Which orbitals need the T2′ condition

Example 1: PH at 1.23 Å (triplet), in def2-SVP

PH, with its nuclei 1.23 Å apart along z. We keep 6 electrons in 18 localized ROHF/def2-SVP orbitals of the triplet, and freeze 10 core electrons. Filled in Hartree–Fock: 1 = s(P), 2 = σ(P–H). Half filled: 3 = px(P), 4 = py(P). Empty: 5 = σ*(P–H). Outer (empty, and beyond the valence shells): 6–14 = s, px, py, pz, dxy, dyz, dz², dxz, dx²−y² on P; 15–18 = s, px, py, pz on H.

H is the Hamiltonian in these orbitals, defined by its integrals rounded to doubles, and E₀ is its lowest triplet energy, in this finite basis and not the continuum. Energies are in millihartree, measured from the Hartree–Fock energy, rounded to −341.14952 hartree. Hartree–Fock means the solution that our iterations reach, which need not be the lowest. Bounds are proved, rounding errors included, and other numbers are only computed. The bounds are rounded outwards, and the windows between them come from the printed numbers, as do percentages. A solve can stop short of its optimum, usually by under 0.1 millihartree, so two solves of the same program can differ slightly.

A lower bound L comes from a semidefinite program that writes H − L as a sum of squares, plus terms that vanish at this electron number and spin. The P, Q and G conditions supply the squares O†O in which O is a sum of terms a_p a_q (P), of terms a†_p a†_q (Q), or of terms a†_p a_q and a constant (G). The T2′ condition supplies (C + u)†(C + u) + (C + v)(C + v)†, whose three-body parts cancel. Here C is a sum of cubic terms a†_p a_q a_r, and u and v are sums of single annihilators. We take the state with S_z = S, and use the terms of T2′ that change S_z by ½. The dual program minimizes the energy over one- and two-electron density matrices that give the vanishing terms a zero mean and no allowed square a negative one. No real state need have these relaxed density matrices. A square's mean is a quadratic form in its coefficients, so each condition says that this form's matrix has no negative eigenvalue. To write it, we normal-order the terms with respect to Hartree–Fock, and count distinct products of spin-orbital operators as orthonormal.

An upper bound comes from a trial state, for which we try two or more choices of orbitals and starting point, suggested by a rough solve with T2′, and keep the most promising. Apart from the bound, we compute the state's second-order perturbation correction, from a random sample of its terms if there are too many to sum.

A selected-CI trial state of about 33,000 determinants in natural orbitals gives E₀ ≤ −109.27, and second-order perturbation theory would lower its energy by 0.02. P, Q and G give E₀ ≥ −123.47, so the window between the bounds is 14.20 wide.

The whole T2′ matrix has rows for 18³ = 5832 index triples pqr. It gives E₀ ≥ −109.65, a window of 0.38. To see which orbitals it needs, we now allow only the triples with at least two indices in a set A, and let u and v range over all orbitals. Each round tries adding each group of orbitals to A, and also loosening the rule so that a triple needs one index fewer in A, and keeps the change that gains most per new triple. Where two tries are the same up to symmetry, we may solve just one. We stop once we have 94% of the whole matrix's gain or 70% of its triples, or when only one group is left. A group's change in occupation is the sum of |occupation − Hartree–Fock occupation| over its orbitals.
group | orbitals | change in occupation in the trial state | in the relaxed density matrices of P, Q and G
s(P) | 1 | 0.052 | 0.069
σ(P–H) | 2, 5 | 0.063 | 0.075
px(P) | 3 | 0.007 | 0.005
py(P) | 4 | 0.007 | 0.005
outer s(P) | 6 | 0.006 | 0.007
outer p(P) | 7–9 | 0.014 | 0.016
outer d(P) | 10–14 | 0.046 | 0.056
outer s(H) | 15 | 0.003 | 0.004
outer p(H) | 16–18 | 0.008 | 0.009

Before trying a change, we find the lowest and the fifth-lowest eigenvalue of the enlarged T2′ matrix at the present relaxed density matrices, in thousandths. A negative eigenvalue is a violation, and any above −0.05 is shown as 0. We also find the excess pair energy: how much lower the relaxed density matrices put the mean of H's double excitations ij → ab, from occupied to empty orbitals, than the trial state does. It counts the excitations whose four indices would contain an allowed triple for the first time. We leave it out where it is negligible for every change, and altogether if the relaxed one-electron density matrix, with either none or all of the triples, is far from the trial state's.

Round 1, with A empty.
change | new triples | lowest eigenvalue | fifth | excess pair energy
s(P) | 52 | 0 | 0 | 3.1
σ(P–H) | 200 | −0.6 | 0 | 3.8
px(P) | 52 | 0 | 0 | 0.1
py(P) | 52 | 0 | 0 | 0.1
outer s(P) | 52 | 0 | 0 | 0.0
outer p(P) | 432 | 0 | 0 | 0.8
outer d(P) | 1100 | −1.5 | −1.1 | 5.0
outer s(H) | 52 | 0 | 0 | 0.2
outer p(H) | 432 | 0 | 0 | 0.7
Gains (here and below, from the unrounded bounds), largest first: outer d(P) 0.46, s(P) 0.00, σ(P–H) 0.00, px(P) 0.00, py(P) 0.00, outer s(P) 0.00, outer p(P) 0.00, outer s(H) 0.00, outer p(H) 0.00.
We add outer d(P), which allows 5³ + 3·5²·13 = 1100 triples and gives E₀ ≥ −123.01, a window of 13.74.

Round 2, with A = {10–14}.
change | new triples | lowest eigenvalue | fifth | excess pair energy
s(P) | 412 | −1.4 | −0.5 | 2.1
σ(P–H) | 860 | −4.3 | −2.7 | 4.8
px(P) | 412 | −2.2 | −1.1 | 1.0
py(P) | 412 | −2.2 | −1.1 | 1.0
outer s(P) | 412 | −0.1 | 0 | 0.1
outer p(P) | 1332 | −0.6 | −0.4 | 1.3
outer s(H) | 412 | −0.2 | −0.1 | 0.1
outer p(H) | 1332 | −0.9 | −0.5 | 1.1
looser rule | 2535 | −2.8 | −2.5 | 2.2
Gains, largest first: looser rule 5.2, σ(P–H) 2.8, px(P) 0.84, py(P) 0.84, s(P) 0.82, outer p(H) 0.46, outer p(P) 0.34, outer s(P) 0.02, outer s(H) 0.02.
We add σ(P–H), which allows 7³ + 3·7²·11 = 1960 triples and gives E₀ ≥ −120.21, a window of 10.94.

Round 3, with A = {2, 5, 10–14}.
change | new triples | lowest eigenvalue | fifth | excess pair energy
s(P) | 472 | −3.1 | −2.1 | 1.1
px(P) | 472 | −2.8 | −1.8 | 0.4
py(P) | 472 | −2.8 | −1.8 | 0.4
outer s(P) | 472 | −1.2 | −0.3 | 0.3
outer p(P) | 1440 | −2.2 | −1.0 | 1.4
outer s(H) | 472 | −0.7 | −0.4 | 0.2
outer p(H) | 1440 | −1.5 | −0.7 | 0.3
looser rule | 2541 | −8.6 | −3.2 | 1.0
Gains, largest first: looser rule 8.3, s(P) 3.8, outer p(P) 2.5, px(P) 2.4, py(P) 2.4, outer p(H) 1.9, outer s(H) 0.71, outer s(P) 0.69.
We add s(P), which allows 8³ + 3·8²·10 = 2432 triples and gives E₀ ≥ −116.36, a window of 7.09.

Round 4, with A = {1, 2, 5, 10–14}.
change | new triples | lowest eigenvalue | fifth | excess pair energy
px(P) | 484 | −1.3 | −0.7 | 0.7
py(P) | 484 | −1.3 | −0.7 | 0.7
outer s(P) | 484 | −1.1 | −0.6 | 0.5
outer p(P) | 1440 | −2.2 | −1.0 | 1.1
outer s(H) | 484 | −0.7 | −0.3 | 0.1
outer p(H) | 1440 | −1.5 | −0.7 | 0.4
looser rule | 2400 | −5.4 | −1.8 | 1.2
Gains, largest first: looser rule 6.0, outer p(P) 3.1, px(P) 2.0, py(P) 2.0, outer p(H) 1.9, outer s(P) 1.3, outer s(H) 0.75.
We add px(P), which allows 9³ + 3·9²·9 = 2916 triples and gives E₀ ≥ −114.38, a window of 5.11.

Round 5, with A = {1–3, 5, 10–14}.
change | new triples | lowest eigenvalue | fifth | excess pair energy
py(P) | 484 | −1.3 | −0.8 | 0.9
outer s(P) | 484 | −1.3 | −0.5 | 0.2
outer p(P) | 1404 | −1.9 | −0.8 | 0.7
outer s(H) | 484 | −0.6 | −0.2 | 0.1
outer p(H) | 1404 | −1.2 | −0.4 | 0.2
looser rule | 2187 | −3.7 | −1.3 | 0.9
Gains, largest first: looser rule 4.5, py(P) 2.7, outer p(P) 2.6, outer p(H) 1.5, outer s(P) 1.2, outer s(H) 0.65.
We add py(P), which allows 10³ + 3·10²·8 = 3400 triples and gives E₀ ≥ −111.70, a window of 2.43.

Round 6, with A = {1–5, 10–14}.
change | new triples | lowest eigenvalue | fifth
outer s(P) | 472 | −1.4 | −0.3
outer p(P) | 1332 | −1.6 | −0.4
outer s(H) | 472 | −0.6 | −0.2
outer p(H) | 1332 | −0.8 | −0.2
looser rule | 1920 | −2.1 | −0.5
Gains, largest first: looser rule 2.0, outer p(P) 1.5, outer s(P) 1.1, outer p(H) 0.92, outer s(H) 0.53.
We add outer s(P), which allows 11³ + 3·11²·7 = 3872 triples and gives E₀ ≥ −110.62, a window of 1.35.

Round 7, with A = {1–6, 10–14}.
change | new triples | lowest eigenvalue | fifth
outer p(P) | 1224 | −0.4 | −0.2
outer s(H) | 448 | −0.3 | −0.1
outer p(H) | 1224 | −0.6 | −0.2
looser rule | 1617 | −1.2 | −0.2
Gains, largest first: looser rule 0.95, outer p(P) 0.78, outer p(H) 0.64, outer s(H) 0.32.
We add outer s(H), which allows 12³ + 3·12²·6 = 4320 triples and gives E₀ ≥ −110.31, a window of 1.04.

So 74% of the triples gain 13.16 of the possible 13.82, or 95%.

Example 2: H₁₀⁻ on a square lattice with spacing 1.40 Å (quartet), in 6-31G

The definitions and methods carry over from above, with every symbol now referring to this example.

H₁₀⁻, on the sites (0,3), (0,4), (1,0), (1,1), (1,2), (1,3), (1,4), (2,2), (2,3), (2,4) of a square lattice with spacing 1.40 Å. Its nuclei are fixed at these points, in Å:
H1 −1.509 0.639 0
H2 −1.436 2.037 0
H3 −0.329 −3.628 0
H4 −0.256 −2.23 0
H5 −0.183 −0.832 0
H6 −0.111 0.567 0
H7 −0.038 1.965 0
H8 1.215 −0.904 0
H9 1.287 0.494 0
H10 1.36 1.892 0
We keep all 11 electrons in 20 localized ROHF/6-31G orbitals of the quartet. Filled in Hartree–Fock: 1 = σ(H1–H2–H7), 2 = σ(H3–H4), 3 = σ(H5–H8), 4 = σ(H7–H10–H9). Half filled: 5 = s(H1) − s(H7), 6 = s(H2) − s(H6) + s(H8), 7 = s(H3) − s(H5) + s(H8) − s(H10). Empty: 8 = σ*(H1–H2–H7), 9 = σ*(H3–H4–H5), 10 = σ*(H8–H9–H10). Outer (empty, and beyond the valence shells): 11 = s on H1; 12 = s on H2; 13 = s on H3; 14 = s on H4; 15 = s on H5; 16 = s on H6; 17 = s on H7; 18 = s on H8; 19 = s on H9; 20 = s on H10.

H is the Hamiltonian in these orbitals, defined by its integrals rounded to doubles, and E₀ is its lowest quartet energy, in this finite basis and not the continuum. Energies are in millihartree, measured from the Hartree–Fock energy, rounded to −5.04443 hartree.

A selected-CI trial state of about 1.2 million determinants in localized orbitals gives E₀ ≤ −177.7, and second-order perturbation theory would lower its energy by 0.25. P, Q and G give E₀ ≥ −224.4, so the window between the bounds is 46.7 wide.

The whole T2′ matrix has rows for 20³ = 8000 index triples pqr. It gives E₀ ≥ −181.5, a window of 3.8. To see which orbitals it needs, we now allow only the triples with at least one index in a set A, and let u and v range over all orbitals. Each round tries adding each group of orbitals to A, and keeps the change that gains most per new triple.
group | orbitals | change in occupation in the trial state | in the relaxed density matrices of P, Q and G
σ(H1–H2–H7) | 1, 8 | 0.206 | 0.261
σ(H3–H4) | 2 | 0.107 | 0.154
σ(H5–H8) | 3 | 0.076 | 0.102
σ(H7–H10–H9) | 4 | 0.073 | 0.113
mixed(5) | 5 | 0.002 | 0.012
mixed(6) | 6 | 0.010 | 0.005
mixed(7) | 7 | 0.016 | 0.010
σ(H3–H4–H5) | 9 | 0.091 | 0.128
σ(H8–H9–H10) | 10 | 0.097 | 0.150
outer(H) | 11–20 | 0.038 | 0.053

Round 1, with A empty.
change | new triples | lowest eigenvalue | fifth | excess pair energy
σ(H1–H2–H7) | 2168 | −46.1 | −28.5 | 7.6
σ(H3–H4) | 1141 | −17.0 | −11.6 | 2.1
σ(H5–H8) | 1141 | −15.0 | −12.1 | 6.8
σ(H7–H10–H9) | 1141 | −15.3 | −11.9 | 5.2
mixed(5) | 1141 | −21.8 | −16.2 | 2.6
mixed(6) | 1141 | −25.1 | −17.8 | 3.7
mixed(7) | 1141 | −20.2 | −15.1 | 4.5
σ(H3–H4–H5) | 1141 | −15.7 | −11.8 | 5.9
σ(H8–H9–H10) | 1141 | −16.1 | −11.9 | 6.8
outer(H) | 7000 | −2.9 | −2.5 | 3.6
Gains (here and below, from the unrounded bounds), largest first: σ(H1–H2–H7) 9.8, outer(H) 6.5, σ(H5–H8) 2.9, mixed(5) 2.9, σ(H8–H9–H10) 2.7, σ(H7–H10–H9) 2.6, mixed(6) 2.6, mixed(7) 2.6, σ(H3–H4–H5) 2.6, σ(H3–H4) 2.5.
We add σ(H1–H2–H7), which allows 20³ − 18³ = 2168 triples and gives E₀ ≥ −214.5, a window of 36.8.

Round 2, with A = {1, 8}.
change | new triples | lowest eigenvalue | fifth | excess pair energy
σ(H3–H4) | 919 | −18.7 | −13.2 | 2.0
σ(H5–H8) | 919 | −19.7 | −14.4 | 5.1
σ(H7–H10–H9) | 919 | −20.5 | −14.9 | 2.9
mixed(5) | 919 | −13.0 | −9.9 | 1.0
mixed(6) | 919 | −21.3 | −17.2 | 1.4
mixed(7) | 919 | −22.3 | −15.5 | 3.7
σ(H3–H4–H5) | 919 | −20.2 | −14.2 | 4.8
σ(H8–H9–H10) | 919 | −22.7 | −14.1 | 4.5
outer(H) | 5320 | −6.8 | −4.4 | 2.4
Gains, largest first: outer(H) 8.9, σ(H8–H9–H10) 8.7, σ(H5–H8) 7.9, σ(H7–H10–H9) 7.9, mixed(6) 7.9, mixed(7) 7.3, σ(H3–H4–H5) 6.6, mixed(5) 5.9, σ(H3–H4) 4.8.
We add σ(H8–H9–H10), which allows 20³ − 17³ = 3087 triples and gives E₀ ≥ −205.9, a window of 28.2.

Round 3, with A = {1, 8, 10}.
change | new triples | lowest eigenvalue | fifth | excess pair energy
σ(H3–H4) | 817 | −20.8 | −13.4 | 1.5
σ(H5–H8) | 817 | −16.9 | −13.3 | 3.3
σ(H7–H10–H9) | 817 | −13.3 | −9.4 | 1.4
mixed(5) | 817 | −10.4 | −7.2 | 0.5
mixed(6) | 817 | −18.7 | −12.7 | 0.7
mixed(7) | 817 | −19.6 | −13.1 | 2.0
σ(H3–H4–H5) | 817 | −23.7 | −15.4 | 3.5
outer(H) | 4570 | −7.8 | −4.3 | 2.7
Gains, largest first: σ(H3–H4–H5) 8.8, outer(H) 8.6, σ(H5–H8) 8.0, mixed(7) 7.9, mixed(6) 7.4, σ(H7–H10–H9) 6.5, σ(H3–H4) 5.8, mixed(5) 5.3.
We add σ(H3–H4–H5), which allows 20³ − 16³ = 3904 triples and gives E₀ ≥ −197.1, a window of 19.4.

Round 4, with A = {1, 8–10}.
change | new triples | lowest eigenvalue | fifth | excess pair energy
σ(H3–H4) | 721 | −7.1 | −4.0 | 0.8
σ(H5–H8) | 721 | −10.0 | −6.0 | 1.2
σ(H7–H10–H9) | 721 | −10.1 | −6.8 | 1.0
mixed(5) | 721 | −8.4 | −6.2 | 0.2
mixed(6) | 721 | −10.3 | −7.1 | 0.3
mixed(7) | 721 | −11.5 | −7.4 | 0.4
outer(H) | 3880 | −6.9 | −4.2 | 2.8
Gains, largest first: outer(H) 7.3, mixed(7) 6.0, σ(H5–H8) 5.7, σ(H7–H10–H9) 5.5, mixed(6) 5.5, mixed(5) 4.6, σ(H3–H4) 3.1.
We add mixed(7), which allows 20³ − 15³ = 4625 triples and gives E₀ ≥ −191.1, a window of 13.4.

Round 5, with A = {1, 7–10}.
change | new triples | lowest eigenvalue | fifth | excess pair energy
σ(H3–H4) | 631 | −3.3 | −2.0 | 0.6
σ(H5–H8) | 631 | −5.3 | −3.1 | 1.1
σ(H7–H10–H9) | 631 | −5.2 | −3.3 | 0.9
mixed(5) | 631 | −5.0 | −3.4 | 0.2
mixed(6) | 631 | −6.1 | −4.2 | 0.3
outer(H) | 3250 | −4.7 | −2.5 | 2.4
Gains, largest first: outer(H) 5.4, mixed(6) 4.2, σ(H5–H8) 3.6, σ(H7–H10–H9) 3.5, mixed(5) 3.4, σ(H3–H4) 2.0.
We add mixed(6), which allows 20³ − 14³ = 5256 triples and gives E₀ ≥ −186.9, a window of 9.2.

Round 6, with A = {1, 6–10}.
change | new triples | lowest eigenvalue | fifth | excess pair energy
σ(H3–H4) | 547 | −1.8 | −1.0 | 0.5
σ(H5–H8) | 547 | −2.8 | −1.3 | 1.0
σ(H7–H10–H9) | 547 | −3.2 | −1.9 | 0.8
mixed(5) | 547 | −3.5 | −1.9 | 0.2
outer(H) | 2680 | −2.5 | −1.6 | 1.9
Gains, largest first: outer(H) 3.7, mixed(5) 2.3, σ(H7–H10–H9) 2.3, σ(H5–H8) 2.2, σ(H3–H4) 1.3.
We add mixed(5), which allows 20³ − 13³ = 5803 triples and gives E₀ ≥ −184.6, a window of 6.9.

So 73% of the triples gain 39.8 of the possible 42.9, or 93%.

Example 3: H₁₀⁻ on a triangular lattice with spacing 2.35 Å (quartet), in 6-31G*

The definitions and methods carry over from above, with every symbol now referring to this example.

H₁₀⁻, on the sites (0,3), (1,0), (1,1), (1,2), (1,3), (2,0), (2,1), (2,2), (2,3), (3,2) of a triangular lattice (axes at 60°) with spacing 2.35 Å. Its nuclei are fixed at these points, in Å:
H1 −3.246 0.675 0
H2 −0.108 −4.693 0
H3 −0.564 −2.388 0
H4 −1.021 −0.082 0
H5 −1.478 2.223 0
H6 1.66 −3.145 0
H7 1.204 −0.84 0
H8 0.747 1.466 0
H9 0.29 3.771 0
H10 2.515 3.014 0
We keep all 11 electrons in 20 localized ROHF/6-31G* orbitals of the quartet. Filled in Hartree–Fock: 1 = σ(H1–H5), 2 = σ(H4–H7–H8), 3 = σ(H5–H9), 4 = σ(H6–H7). Half filled: 5 = s(H2), 6 = s(H3), 7 = s(H10). Empty: 8 = σ*(H1–H4–H8), 9 = σ*(H1–H5–H9), 10 = σ*(H6–H7–H8). Outer (empty, and beyond the valence shells): 11 = s on H1; 12 = s on H2; 13 = s on H3; 14 = s on H4; 15 = s on H5; 16 = s on H6; 17 = s on H7; 18 = s on H8; 19 = s on H9; 20 = s on H10.

H is the Hamiltonian in these orbitals, defined by its integrals rounded to doubles, and E₀ is its lowest quartet energy, in this finite basis and not the continuum. Energies are in millihartree, measured from the Hartree–Fock energy, rounded to −4.67935 hartree.

A selected-CI trial state of about 1 million determinants in atom-centred orbitals gives E₀ ≤ −337.4, and second-order perturbation theory would lower its energy by 0.53. P, Q and G give E₀ ≥ −411.7, so the window between the bounds is 74.3 wide.

The whole T2′ matrix has rows for 20³ = 8000 index triples pqr. It gives E₀ ≥ −366.9, a window of 29.5. To see which orbitals it needs, we now allow only the triples with at least one index in a set A, and let u and v range over all orbitals. Each round tries adding each group of orbitals to A, and keeps the change that gains most.
group | orbitals | change in occupation in the trial state | in the relaxed density matrices of P, Q and G
σ(H1–H5) | 1 | 0.616 | 0.570
σ(H4–H7–H8) | 2 | 0.333 | 0.428
σ(H5–H9) | 3 | 0.666 | 0.513
σ(H6–H7) | 4 | 0.659 | 0.556
s(H2) | 5 | 0.014 | 0.043
s(H3) | 6 | 0.018 | 0.019
s(H10) | 7 | 0.014 | 0.021
σ(H1–H4–H8) | 8 | 0.610 | 0.639
σ(H1–H5–H9) | 9 | 0.942 | 0.679
σ(H6–H7–H8) | 10 | 0.606 | 0.605
outer(H) | 11–20 | 0.069 | 0.061

Round 1, with A empty.
change | new triples | lowest eigenvalue | fifth
σ(H1–H5) | 1141 | −61.1 | −47.1
σ(H4–H7–H8) | 1141 | −75.1 | −57.0
σ(H5–H9) | 1141 | −73.9 | −57.5
σ(H6–H7) | 1141 | −89.6 | −57.0
s(H2) | 1141 | −83.1 | −65.2
s(H3) | 1141 | −96.2 | −76.8
s(H10) | 1141 | −89.1 | −65.5
σ(H1–H4–H8) | 1141 | −83.2 | −65.4
σ(H1–H5–H9) | 1141 | −80.3 | −64.1
σ(H6–H7–H8) | 1141 | −83.4 | −59.6
outer(H) | 7000 | −2.9 | −2.5
Gains (here and below, from the unrounded bounds), largest first: s(H3) 6.2, s(H2) 4.5, s(H10) 4.5, σ(H1–H5–H9) 4.2, σ(H4–H7–H8) 4.0, σ(H6–H7–H8) 4.0, σ(H1–H4–H8) 3.8, σ(H5–H9) 3.2, σ(H6–H7) 3.2, outer(H) 3.2, σ(H1–H5) 2.5.
We add s(H3), which allows 20³ − 19³ = 1141 triples and gives E₀ ≥ −405.4, a window of 68.0.

Round 2, with A = {6}.
change | new triples | lowest eigenvalue | fifth
σ(H1–H5) | 1027 | −73.6 | −55.7
σ(H4–H7–H8) | 1027 | −72.3 | −58.1
σ(H5–H9) | 1027 | −81.6 | −62.8
σ(H6–H7) | 1027 | −63.3 | −45.3
s(H2) | 1027 | −68.6 | −45.9
s(H10) | 1027 | −89.5 | −65.5
σ(H1–H4–H8) | 1027 | −84.5 | −63.3
σ(H1–H5–H9) | 1027 | −86.2 | −65.6
σ(H6–H7–H8) | 1027 | −74.9 | −50.5
outer(H) | 6130 | −6.4 | −4.4
Gains, largest first: σ(H4–H7–H8) 6.7, σ(H1–H4–H8) 6.2, σ(H6–H7–H8) 5.9, σ(H6–H7) 5.5, σ(H1–H5–H9) 5.4, σ(H5–H9) 4.9, s(H10) 4.8, outer(H) 4.8, σ(H1–H5) 4.4, s(H2) 4.0.
We add σ(H4–H7–H8), which allows 20³ − 18³ = 2168 triples and gives E₀ ≥ −398.7, a window of 61.3.

Round 3, with A = {2, 6}.
change | new triples | lowest eigenvalue | fifth
σ(H1–H5) | 919 | −69.2 | −54.9
σ(H5–H9) | 919 | −84.9 | −62.6
σ(H6–H7) | 919 | −51.9 | −40.4
s(H2) | 919 | −63.6 | −42.9
s(H10) | 919 | −94.5 | −65.5
σ(H1–H4–H8) | 919 | −66.2 | −58.0
σ(H1–H5–H9) | 919 | −104.1 | −69.6
σ(H6–H7–H8) | 919 | −60.2 | −45.2
outer(H) | 5320 | −11.4 | −7.4
Gains, largest first: σ(H1–H4–H8) 8.4, σ(H1–H5–H9) 8.3, σ(H5–H9) 8.1, σ(H6–H7–H8) 7.4, σ(H1–H5) 7.1, σ(H6–H7) 6.6, outer(H) 6.5, s(H10) 5.8, s(H2) 4.4.
We add σ(H1–H4–H8), which allows 20³ − 17³ = 3087 triples and gives E₀ ≥ −390.3, a window of 52.9.

Round 4, with A = {2, 6, 8}.
change | new triples | lowest eigenvalue | fifth
σ(H1–H5) | 817 | −51.4 | −35.0
σ(H5–H9) | 817 | −59.0 | −35.6
σ(H6–H7) | 817 | −45.6 | −31.1
s(H2) | 817 | −58.0 | −38.9
s(H10) | 817 | −65.0 | −46.5
σ(H1–H5–H9) | 817 | −70.5 | −42.3
σ(H6–H7–H8) | 817 | −53.6 | −32.7
outer(H) | 4570 | −7.6 | −5.0
Gains, largest first: σ(H5–H9) 7.5, σ(H1–H5–H9) 7.4, σ(H6–H7–H8) 6.9, σ(H1–H5) 6.4, σ(H6–H7) 6.1, outer(H) 5.3, s(H10) 5.2, s(H2) 4.3.
We add σ(H5–H9), which allows 20³ − 16³ = 3904 triples and gives E₀ ≥ −382.8, a window of 45.4.

Round 5, with A = {2, 3, 6, 8}.
change | new triples | lowest eigenvalue | fifth
σ(H1–H5) | 721 | −33.8 | −20.0
σ(H6–H7) | 721 | −44.1 | −28.0
s(H2) | 721 | −52.4 | −37.7
s(H10) | 721 | −25.5 | −21.2
σ(H1–H5–H9) | 721 | −37.6 | −22.4
σ(H6–H7–H8) | 721 | −50.2 | −30.4
outer(H) | 3880 | −5.1 | −3.4
Gains, largest first: σ(H6–H7–H8) 5.9, σ(H6–H7) 5.7, σ(H1–H5–H9) 5.2, σ(H1–H5) 5.1, s(H2) 4.2, outer(H) 4.2, s(H10) 3.5.
We add σ(H6–H7–H8), which allows 20³ − 15³ = 4625 triples and gives E₀ ≥ −376.9, a window of 39.5.

Round 6, with A = {2, 3, 6, 8, 10}.
change | new triples | lowest eigenvalue | fifth
σ(H1–H5) | 631 | −27.0 | −16.4
σ(H6–H7) | 631 | −21.9 | −9.8
s(H2) | 631 | −23.6 | −10.1
s(H10) | 631 | −22.3 | −15.0
σ(H1–H5–H9) | 631 | −30.0 | −20.6
outer(H) | 3250 | −3.4 | −2.2
Gains, largest first: σ(H1–H5–H9) 4.4, σ(H1–H5) 4.3, σ(H6–H7) 3.4, outer(H) 3.1, s(H10) 2.9, s(H2) 2.7.
We add σ(H1–H5–H9), which allows 20³ − 14³ = 5256 triples and gives E₀ ≥ −372.5, a window of 35.1.

Round 7, with A = {2, 3, 6, 8–10}.
change | new triples | lowest eigenvalue | fifth
σ(H1–H5) | 547 | −5.4 | −3.3
σ(H6–H7) | 547 | −20.0 | −9.0
s(H2) | 547 | −20.3 | −8.6
s(H10) | 547 | −7.8 | −4.5
outer(H) | 2680 | −2.3 | −1.2
Gains, largest first: σ(H6–H7) 3.0, s(H2) 2.5, outer(H) 2.0, σ(H1–H5) 1.7, s(H10) 1.4.
We add σ(H6–H7), which allows 20³ − 13³ = 5803 triples and gives E₀ ≥ −369.5, a window of 32.1.

So 73% of the triples gain 42.2 of the possible 44.8, or 94%.